Ranking 4 shapes of H₇⁶⁺

Shape I: Sites 1–7 are fixed at (0,0,1), (1,1,0), (1,1,2), (2,0,1), (3,1,0), (3,1,2) and (4,2,1), in units of 1.6/√3.
Shape II: Sites 1–7 are fixed at (0,2,2), (1,1,1), (1,1,3), (2,0,2), (2,2,0), (2,2,2) and (2,2,4), in units of 1.6/√3.
Shape III: Sites 1–7 are fixed at (0,2,1), (1,1,0), (1,1,2), (2,0,1), (2,2,1), (3,1,0) and (4,2,1), in units of 1.6/√3.
Shape IV: Sites 1–7 are fixed at (0,0,0), (0,0,2), (0,2,2), (1,1,1), (1,1,3), (2,0,2) and (2,2,4), in units of 1.6/√3.
Each site holds a proton. An electron in ℝ³ has H = −½Δ − Σ Zᵢ/rᵢ in atomic units, Zᵢ being the 7 charges and rᵢ its distances to them. How do I, II, III and IV rank by the ground energy E, and by E + U with the nuclear repulsion U?

Bounds are rounded outwards (lower ones down, upper ones up). Differences and the percentage come from the printed bounds.

First, each one's point group, its repulsion, and the upper bound from an atomic orbital exp(−Zᵢrᵢ) on the best site:
I (Cs): U = 8/1.6 + 5/√(10.24/3) + 3/√(20.48/3) + 4/√(28.16/3) + 1/√(51.2/3) is in [10.4021, 10.4022]. Site 4 feels the potential 4/1.6 + 1/1.85 + 1/2.61 ≈ 3.42, and gives E ≤ −3.61.
II (C₂v): U = 8/1.6 + 5/√(10.24/3) + 5/√(20.48/3) + 2/√(28.16/3) + 1/√(40.96/3) is in [10.5434, 10.5435]. Site 6 feels the potential 2/1.6 + 4/1.85 ≈ 3.41, and gives E ≤ −3.62.
III (C₁): U = 9/1.6 + 5/√(10.24/3) + 3/√(20.48/3) + 3/√(28.16/3) + 1/√(40.96/3) is in [10.7293, 10.7294]. Site 5 feels the potential 3/1.6 + 3/1.85 ≈ 3.50, and gives E ≤ −3.68.
IV (Cs): U = 8/1.6 + 4/√(10.24/3) + 5/√(20.48/3) + 2/√(28.16/3) + 1/3.2 + 1/√20.48 is in [10.2649, 10.2650]. Site 4 feels the potential 4/1.6 + 1/1.85 + 1/3.06 ≈ 3.37, and gives E ≤ −3.56.

By Lieb's monotonicity theorem, E can't fall if none of the 21 distances shrinks.
E(II) ≤ E(IV): sending II's sites 1–7 to IV's 3, 4, 5, 6, 1, 2, 7 stretches R₅₇ from 3.70 to 4.53 and R₆₇ from 1.85 to 3.2.

Write E = −k²/2. Relative to −½Δ + k²/2, each k/rᵢ has the eigenvalue 1/n on the nth shell of Sturmians (hydrogen orbitals with exponent k) about its site. Raising these to 1/(N+1) past shell N can only strengthen the attraction, and dropping them only weaken it, so finite matrices enclose E (Birman–Schwinger). The table has these enclosures, and how many of the 6 pairs they order.
N | I | II | III | IV | by E | by E+U | time
2 | [−4.95, −2.63] | [−4.98, −2.72] | [−5.01, −2.76] | [−4.97, −2.67] | 0 | 0 | 70 ms
4 | [−4.19, −3.88] | [−4.29, −4.03] | [−4.32, −4.05] | [−4.23, −3.90] | 0 | 1 | 0.1 s
6 | [−4.138, −4.096] | [−4.256, −4.222] | [−4.284, −4.250] | [−4.182, −4.138] | 4 | 5 | 0.3 s
8 | [−4.131, −4.115] | [−4.249, −4.234] | [−4.278, −4.263] | [−4.175, −4.159] | 6 | 6 | 1.8 s

With the best bounds above, the differences in E are II − III in [0.014, 0.044], IV − II in [0.059, 0.090] and I − IV in [0.028, 0.060]. So III < II < IV < I. The widest enclosure is 12% of the least difference between III and I, 0.132. Despite a smaller U, IV binds the electron better than I. The single orbitals wrongly put I below IV. The differences in E + U are I − IV in [0.165, 0.198], II − I in [0.007, 0.039] and III − II in [0.141, 0.172]. So IV < I < II < III.